Levels of a sum of two powers in two dimensions, bounded by its classical partition function

In the continuum in two dimensions, H = −∇² + V(r) (ħ = 1, mass ½), with V(r) = r⁴ + √r. Bound the lowest level E for |m| = 0, 1, 2, 4, 7, 9 and 10, from integrals of the Boltzmann factor e^(−tV). Errors, in brackets, are relative to the kinetic energy.

Bounds are rounded outwards (lower ones down, upper ones up). Errors come from the printed numbers, unless stated otherwise.

Dividing out r^|m| makes each of these levels a ground state in D = 2 + 2|m| dimensions. There the classical partition function is Z = cJ/t^(D/2), with J = ∫r^(D−1) e^(−tV) dr and c = 2^(1−D)/Γ(D/2). Golden–Thompson gives e^(−tE) ≤ Z for every t (Symanzik's bound). One can instead bound the kinetic energy by the density's entropy (log-Sobolev), and then use Gibbs' variational principle. That raises the bound to E ≥ (D ln(e/2) − ln Z)/t, which is exact for an oscillator. For comparison, Hardy's inequality gives E ≥ min[V + 0.25(D − 2)²/r²]. From above, ψ = e^(−tV/2) has the energy ⟨V⟩ + 0.25t²⟨V′²⟩, where V′ = 0.5/√r + 4r³. Integrals are enclosed in interval arithmetic, and errors are measured from the middle of a validated node count's interval.

For m = 0, D = 2, c = 1/2 and 3.1603 < E < 3.1604, with a kinetic energy near 1.63.
- Symanzik, at t = 0.93: J ≈ 0.2186 and ln Z ≈ −2.141, so E ≥ 2.30 (53%).
- Log-Sobolev, at t = 0.63: J ≈ 0.32797, so tE is at least about 0.6137 + 1.3459, and E ≥ 3.110 (3.1%). Numerically, Gibbs' step causes 70% of the unrounded error.
- The trial state, at t = 0.61: ⟨V⟩ ≈ 1.5503 and ⟨V′²⟩ ≈ 19.1321, so E ≤ 3.34 (11%).

The log-Sobolev bound in the other sectors:
|m| | c | t | J | ln Z | lower
1 | 1/8 | 0.56 | 0.25413 | −2.2897 | 6.280 (2.7%)
2 | 1/64 | 0.5 | 0.3617 | −3.096 | 9.87 (2.3%)
4 | 1/12288 | 0.44 | 1.518 | −4.894 | 18.09 (1.6%)
7 | 1/165150720 | 0.38 | 43.53 | −7.408 | 32.41 (1.1%)
9 | 1/190253629440 | 0.36 | 605.4 | −9.349 | 43.01 (0.92%)
10 | 1/7610145177600 | 0.35 | 2584 | −10.255 | 48.58 (0.85%)

The other two lower bounds, the trial state's upper bound, and the true level with its uncertified kinetic energy:
|m| | Hardy | Symanzik | trial state | E between | ⟨T⟩
1 | 2.82 (97%) | 4.45 (52%) | 6.69 (8.5%) | 6.3780 and 6.3781 | 3.68
2 | 5.81 (69%) | 6.87 (52%) | 10.41 (6.7%) | 10.007 and 10.008 | 6.04
4 | 13.1 (45%) | 12.3 (52%) | 18.82 (4.7%) | 18.276 and 18.277 | 11.5
7 | 26.6 (29%) | 21.9 (51%) | 33.33 (3.3%) | 32.644 and 32.645 | 21.0
9 | 36.7 (23%) | 28.9 (51%) | 44.02 (2.7%) | 43.269 and 43.270 | 28.1
10 | 42.1 (21%) | 32.6 (51%) | 49.63 (2.4%) | 48.851 and 48.852 | 31.8

Hardy beats Symanzik for |m| = 4, 7, 9 and 10, but never beats log-Sobolev here.